Bound states of a waveguide junction with three leads

← A · ·
· B C D
← E · ↓

The lettered columns are 1, 3 and 2 wide, and the rows, from the top, 1, 3 and 3 high. Each arrow continues its row or column to infinity. With hard walls, bound the eigenvalues λₙ of −∇² below the continuum.

Bounds are rounded outwards (lower ones down, upper ones up).

The leads are 1, 2 and 3 wide, so the continuum's edge is π²/9 = 1.096623. Cutting off the leads and separating these pieces, with Neumann conditions on all sides that aren't entirely wall, can only lower any level that lies below the edge:

piece | size | hard on | levels/π²
A | 1×1 | right, top | too high: (1/2)² + (1/2)² = 1/2
B | 1×3 | left | too high: (1/2)² + 0 = 1/4
C | 3×3 | bottom, top | too high: 0 + (1/3)² = 1/9
D | 2×3 | right, top | (1/4)² + (1/6)² = 13/144; too high: (1/4)² + (1/2)² = 5/16
E | 1×3 | right, bottom | too high: (1/2)² + (1/6)² = 5/18

With one value below 1/9, at most one level lies there. Hard walls around BCD give 5/36, too high to show binding.

Hersch's method gives each shared border its own number p, and adds p∫ψ² over that border to the energy on one side and −p∫ψ² on the other, which changes nothing in total. Each rectangle then separates into intervals with these Robin coefficients at their ends (∞ at walls, 0 at leads), and the lettered part's energy is at least the lowest rectangle's level. The table gives each interval's two coefficients and its ground state, with rounded constants and coordinates measured within the rectangle, and adds up the exact levels, each rounded down.

cell | x ends: ground state | y ends: ground state | level ≥
A | (0, ∞): cos(πx/2) | (−1.41, ∞): sinh(1.16(1−y)) | 2.467 − 1.336 = 1.131
B | (∞, −0.79): sin(0.777x) | (1.17, 1.41): sin(0.710(3−y) + 0.47) | 0.604 + 0.503 = 1.107
C | (0.79, −0.23): sin(0.0564x + 0.071) | (∞, ∞): sin(πy/3) | 0.003 + 1.096 = 1.099
D | (0.23, ∞): sin(0.909(2−x)) | (0, ∞): cos(πy/6) | 0.826 + 0.274 = 1.100
E | (0, ∞): cos(πx/2) | (∞, −1.17): sinh(1.17y) | 2.467 − 1.364 = 1.103

The lowest is 1.099, which clears the edge.

Cut each lead off. A hard wall at the cut raises the levels. A Robin wall with the coefficient κ = √(t − ε), where t is that lead's threshold, can only lower any level that lies below the energy ε. With ε at the edge, finite elements (Lehmann–Goerisch from below, Ritz from above) bracket the count:

lead kept, in widths | Robin levels ≥ | hard levels ≤ | count | time
0 | 1.304 | 1.365 | 0 | 0.3 s
1/2 | 1.308 | 1.315 | 0 | 0.3 s
3/2 | 1.177 | 1.309 | 0 | 0.4 s

So no level lies below the edge.